Error bounds on the C2–N3 π bond order in nitrosoethylene

Nitrosoethylene, C₂H₃NO, is the planar all-trans zigzag CH₂–CH–N–O, numbered 1 to 4 in that order. Its chain bonds lie in the yz plane at ±30° to +y, with the even atoms towards +z, and all its angles are 120°. It has C1–C2 = 1.34, C2–N3 = 1.41, N3–O4 = 1.21 and C–H = 1.09 Å. Ĥ is the Coulomb Hamiltonian of 4 π electrons (26 more are frozen) in 4 orbitals: π₁² π₂² of Hartree–Fock (RHF) in cc-pVDZ, and the 2 virtual π combinations closest to the STO-3G space. Its rounded integrals define a finite-basis problem, not the continuum one. Energies are in mEh, with totals counted from E(RHF) = −206.691 Eh. The Fock levels are π₁ −595 (46% on O4), π₂ −405, π₃ 125 (35% on N3) and π₄ 314 (42% on C2). Percentages are uncertified weights of orbitals on atoms and, below, of vectors in excitations i → a of the RHF determinant (only the largest are listed).

ψ is the lowest of 20 ¹A′ states (in Cs), and A is the C2–N3 π bond order, ½(u†v + v†u) summed over spin, for their atomic p_x orbitals u and v. Operators are projected on these states. Atomic orbitals are the valence STO-3G functions, projected on the active orbitals and Löwdin-orthogonalized. Enclose ⟨A⟩ in ψ from the means E, a and standard deviations σ, Δ of Ĥ, A in trial states φ: the normalized Møller–Plesset wavefunctions through a given order. A sharp floor under the second level may be used. Bounds are rounded outwards. Widths are taken from the printed bounds; other table entries, intermediate steps and diagnostics use unrounded values.

As an exception, ratios quoted in the text come from the printed numbers. Bounds on sin θ and the margin after ± are rounded up, and the worst-case cos θ down.

The one-electron matrix of A has the rounded eigenvalues −0.5, 0 (×2), 0.5. Filling the unrounded ones from either end with 2 pairs gives A₋ = −1 ≤ A ≤ A₊ = 1. Shell by shell, RHF gives 2×0.1990 (π₁) − 2×0.0343 (π₂) ≈ 0.329. The determinant's Δ² = 2×0.187² (π₂ → π₃) + 2×0.173² (π₂ → π₄) + 2×0.169² (π₁ → π₃) + 2×0.137² (π₁ → π₄) ≈ 0.474², and its σ² = 226² is 29% π₁² → π₃², 15% π₁² → π₃ π₄ and 15% π₂² → π₄². The second ¹A′ level (32% π₂ → π₃), rounded down, is β = 262. A verified Cholesky factorization of Ĥ − β plus a rank-one term proves that only ψ lies below it (this step needs the whole matrix, and is not timed below).

Write ψ = φ cos θ + χ sin θ, with χ ⊥ φ. Any admixture of levels above β adds to the spread of φ's energy, so (Temple, Eckart) tan θ ≤ σ/(β − E), which for order 1 is 104.7/(262 + 51.7): at worst, sin θ = 0.317 and cos θ = 0.9484. If B ⪰ 0 has mean b in φ, Cauchy–Schwarz gives ⟨B⟩ ≥ ⟨ψ|B|φ⟩²/b ≥ (b cos θ − Δ sin θ)²/b for a positive bracket (Weinhold). Here a = 0.327 and Δ = 0.4769. For B = A + 1 the bracket is 1.327×0.9484 − 0.4769×0.317 = 1.107, so ⟨A⟩ ≥ −1 + 1.107²/1.327 ≈ −0.08. For B = 1 − A the bracket is 0.673×0.9484 − 0.4769×0.317 = 0.487, so ⟨A⟩ ≤ 1 − 0.487²/0.673 ≈ 0.65. Without Δ, the bound a ± (A₊ − A₋) sin θ = 0.327 ± 0.634 is 1.7 times as wide.

The same steps for each trial state, with the milliseconds taken to find it, give:
φ | dimension | ms | E | σ | a | Δ | sin θ ≤ | lower | upper
RHF | 1 | <0.1 | 0.0 | 226 | 0.329 | 0.474 | 0.654 | −0.64 | 0.95
order 1 | 15 | 0.1 | −51.7 | 105 | 0.327 | 0.477 | 0.317 | −0.08 | 0.65
order 2 | 20 | 0.2 | −63.2 | 53.5 | 0.317 | 0.487 | 0.163 | 0.13 | 0.49
order 3 | 20 | 0.2 | −66.2 | 28.2 | 0.309 | 0.494 | 0.0858 | 0.21 | 0.40
order 4 | 20 | 0.3 | −66.9 | 14.7 | 0.304 | 0.499 | 0.0447 | 0.257 | 0.350
order 6 | 20 | 0.4 | −67.1 | 3.64 | 0.303 | 0.503 | 0.0111 | 0.291 | 0.315
order 8 | 20 | 0.5 | −67.1 | 0.841 | 0.3039 | 0.504 | 0.00256 | 0.3013 | 0.3065

The RHF value, 0.32943, is first excluded by order 6, and order 8 proves that correlation in this space lowers ⟨A⟩ by 0.0229 to 0.0282. The width at order 8 is 21% of 0.0246, the distance from RHF's 0.3294 to the uncertified true 0.3048.

Diagonalization (uncertified) gives E₀ = −67.13 and ⟨A⟩ = 0.30484, and locates the slack. For some of the trial states, the table compares the bound on sin θ that an exact E₀ would allow with the true value, and then shows what the error χ is made of and how much it changes ⟨A⟩:
φ | E − E₀ | Eckart's √((E − E₀)/(β − E₀)) | true sin θ | χ | unsigned cosine of χ and (A − a)φ | linear term, sin 2θ ⟨χ, Aφ⟩ | ⟨A⟩ − a
order 1 | 15 | 0.22 | 0.15 | 77% doubles | 0.16 | −0.022 | −0.022
order 2 | 3.9 | 0.11 | 0.079 | 63% doubles | 0.16 | −0.012 | −0.012
order 3 | 0.97 | 0.055 | 0.038 | 57% doubles | 0.10 | −0.0038 | −0.0037
order 4 | 0.23 | 0.027 | 0.018 | 56% doubles | 0.022 | 0.00040 | 0.00041
order 6 | 0.013 | 0.0064 | 0.0045 | 56% doubles | 0.42 | 0.0019 | 0.0019

At order 2, the bound on sin θ is 2.1 times the truth: it allows for an error only 329 above E₀, while the root-mean-square excitation is 683. For order 2, (A − a)φ is 92% singles and χ mainly doubles, and taking the two as parallel overstates the linear term 6.2-fold.

With order 8's sin θ ≤ 0.00256, the same quantity at some other places is bounded too:
place | range | RHF | a | Δ | lower | upper
C1–C2 | [−1, 1] | 0.9388 | 0.8806 | 0.388 | 0.8785 | 0.8826
N3–O4 | [−1, 1] | 0.9232 | 0.8420 | 0.452 | 0.8396 | 0.8443

This proves the order C2–N3 < N3–O4 < C1–C2.

Varying N3–O4, with new orbitals, order 8 gives:
N3–O4 | β − E | σ | sin θ ≤ | range | a | Δ | lower | upper
1.10 Å | 381 | 0.569 | 0.00150 | [−1, 1] | 0.2713 | 0.501 | 0.2698 | 0.2729
1.21 Å | 329 | 0.841 | 0.00256 | [−1, 1] | 0.3039 | 0.504 | 0.3013 | 0.3065
1.30 Å | 291 | 1.16 | 0.00399 | [−1, 1] | 0.3304 | 0.508 | 0.3263 | 0.3345
1.50 Å | 245 | 2.27 | 0.00926 | [−1, 1] | 0.387 | 0.507 | 0.377 | 0.397

So ⟨A⟩ rises at each step from 1.10 Å to 1.50 Å.